Relaxation rate of a facilitated spin chain with a softened constraint

In equilibrium the sites of an infinite chain independently hold 0 or 1, with probabilities 1/4 and 3/4. Site i is redrawn at rate 1 if all of {i − 1, i + 3} are 1, and at rate 1/20 otherwise. Bound the generator's gap Δ.

All bounds are rounded outwards (lower ones down, upper ones up). The percentage width comes from the printed bounds, as does the percentage after “at least”, which is rounded down.

Minus the generator is H = Σhᵢ, where hᵢ = g(1 − average over site i), and the rate g depends on the context, which is written with a dot for that site. Comparison with independent sites gives Δ ≥ 1/20.

On 2 free sites (in parentheses) between fixed ones, the nonzero blocks of H are
0(00,01,10,11)000 (and 5 more with this spectrum): [[6,−3,−3,0], [−1,4,0,−3], [−1,0,4,−3], [0,−1,−1,2]]/80, eigenvalues 0, 1/20 (×2), 1/10
0(00,01,10,11)001 (and 5 more with this spectrum): [[6,−3,−3,0], [−1,4,0,−3], [−1,0,61,−60], [0,−1,−20,21]]/80, characteristic polynomial x(20x − 1)(1600x² − 1760x + 141), eigenvalues 0, 1/20, (22 − 7√7)/40, (22 + 7√7)/40
1(00,01,10,11)010 (and 1 more with this spectrum): [[63,−3,−60,0], [−1,61,0,−60], [−20,0,23,−3], [0,−20,−1,21]]/80, eigenvalues 0, 1/20, 1, 21/20
1(00,01,10,11)011 (and 1 more with this spectrum): [[63,−3,−60,0], [−1,61,0,−60], [−20,0,80,−60], [0,−20,−20,40]]/80, characteristic polynomial x(x − 1)(80x² − 164x + 65), eigenvalues 0, (41 − √381)/40, 1, (41 + √381)/40

On 3 free sites, the slowest blocks of H are
0(000,001,010,011,100,101,110,111)000 (and 2 more with this spectrum): [[9,−3,−3,0,−3,0,0,0], [−1,7,0,−3,0,−3,0,0], [−1,0,7,−3,0,0,−3,0], [0,−1,−1,5,0,0,0,−3], [−1,0,0,0,7,−3,−3,0], [0,−1,0,0,−1,5,0,−3], [0,0,−1,0,−1,0,5,−3], [0,0,0,−1,0,−1,−1,3]]/80, eigenvalues 0, 1/20 (×3), 1/10 (×3), 3/20
0(000,001,010,011,100,101,110,111)001 (and 5 more with this spectrum): [[9,−3,−3,0,−3,0,0,0], [−1,7,0,−3,0,−3,0,0], [−1,0,64,−60,0,0,−3,0], [0,−1,−20,24,0,0,0,−3], [−1,0,0,0,7,−3,−3,0], [0,−1,0,0,−1,5,0,−3], [0,0,−1,0,−1,0,62,−60], [0,0,0,−1,0,−1,−20,22]]/80, characteristic polynomial x(20x − 1)²(10x − 1)(1600x² − 1760x + 141)(1600x² − 1920x + 233), eigenvalues 0, 1/20 (×2), (22 − 7√7)/40, 1/10, (24 − 7√7)/40, …

Upper bounds. A test function Σₓe^(ikx)uₓ gives Δ ≤ f/S, its Dirichlet form over its variance, per site. Below, [w] is 1 where the string w occurs and 0 elsewhere. For u = [0000] at k = 0, f sums probability × rate × |change|² over one direction of each move that contributes: 000(1→0)000 3/16384 × 1/80 × 16; 000(1→0)001 9/16384 × 1/80 × 9; 000(1→0)01 9/4096 × 1/80 × 4; 000(1→0)1 9/1024 × 1/80 × 1; 100(1→0)000 9/16384 × 1/80 × 9; 100(1→0)001 27/16384 × 1/80 × 4; 100(1→0)01 27/4096 × 1/80 × 1; 10(1→0)000 9/4096 × 1/80 × 4; 10(1→0)001 27/4096 × 1/80 × 1; 1(1→0)000 9/1024 × 1/80 × 1. S is the Fourier sum of the covariances at all distances, and both come from unrounded values. The best few distinct bounds from each length of string, with k the best multiple of π/2 or π/3 for each u:
u | mean | covariance at distance 0, 1, … | k | S | f | Δ ≤
[0] | 1/4 | 3/16 | 0 | 3/16 | 561/5120 | 187/320
[00] | 1/16 | 15/256, 3/256 | 0 | 21/256 | 633/20480 | 211/560
[01] | 3/16 | 39/256, −9/256 | π | 57/256 | 0.0880 | 0.396
[000] | 1/64 | 63/4096, 15/4096, 3/4096 | 0 | 99/4096 | 711/81920 | 79/220
[001] | 3/64 | 183/4096, −9/4096, −9/4096 | π/2 | 201/4096 | 0.0231 | 0.471
[0000] | 1/256 | 255/65536, 63/65536, 15/65536, 3/65536 | 0 | 417/65536 | 111/131072 | 37/278
[00001] | 3/1024 | 0.00292, −9/1048576, −9/1048576, −9/1048576, … | 0 | 0.00285 | 0.000403 | 0.142
[110000] | 9/4096 | 0.00219, −4.83×10⁻⁶, −4.83×10⁻⁶, −4.83×10⁻⁶, … | 0 | 0.002144 | 0.0003428 | 0.160
Optimizing u on 2, 3, 7, 9 sites (2, 4, 64, 256 parameters, 0.3 s) gives Δ ≤ 0.370, 0.311, 0.126, 0.126 at k = 0.

Lower bounds. Let εₘ be the least nonzero level of m consecutive terms with the worst fixed boundary. Terms more than 3 apart commute, so their products are ≥ 0, and ‖h‖ ≤ 1. Squaring the block and adding its translates, as Knabe did, then gives Δ ≥ (mεₘ − 3²)/(m − 3), which no length below makes positive. More flexibly, a semidefinite program makes Σᵢⱼhᵢhⱼ/(m − |i − j|) − γΣhᵢ/m + Y⊗1 − 1⊗Y ≥ 0 on the block, where Y acts on the excited states of m − 1 terms, within each class of strings that they connect. Over all translates Y cancels and only distant products are missing, so H² ≥ γH and Δ ≥ γ.
m | largest matrix | εₘ ≥ | that boundary | unknowns in Y | γ | seconds
4 | 16 | 1/20 | 0…000 | 448 | 0.00278 | 0.1
5 | 32 | 1/20 | 0…000 | 1920 | 0.0965 | 2
6 | 64 | 1/20 | 0…000 | 7936 | 0.105 | 68
7 | 128 | 0.049999 | 0…000 | – | not run | 0.2
8 | 256 | 0.049999 | 0…000 | – | not run | 0.8

What mattered at m = 5. Each version of that inequality is limited by a worst block state (uncertified), whose products at distance 0, 1, … add up to about the best γ, in units of its energy. With Y = 0 it has 23, 46, 1, 11, 19% of its energy on successive terms, whereas Y forces equal shares.
version | % of its energy in the leading contexts | products by distance | γ
Y = 0 | 1·111: 55, 1·011: 22, 0·111: 4, 1·101: 4, the rest: 15 | 0.826, −0.306, 0.062, −0.735, 0.016 | none
no products beyond distance 3 | 1·111: 43, 1·011: 17, 1·110: 7, 1·100: 7, the rest: 26 | 0.6886, −0.2713, 0.0536, −0.4453 | 0.0256
full | 1·111: 28, 1·011: 15, 1·000: 8, 1·110: 7, the rest: 42 | 0.5146, −0.1361, 0.0311, −0.3270, 0.0140 | 0.0965

So 0.105 ≤ Δ ≤ 0.126, a width of 17% of the upper bound. The level ε₈ ≤ 0.050001, with 25, ≈0, ≈0, ≈0, ≈0, 25, 25, 25% of its energy on successive terms (averaged over its degenerate states), lies at least 52% below Δ: the ends put it inside the bulk gap.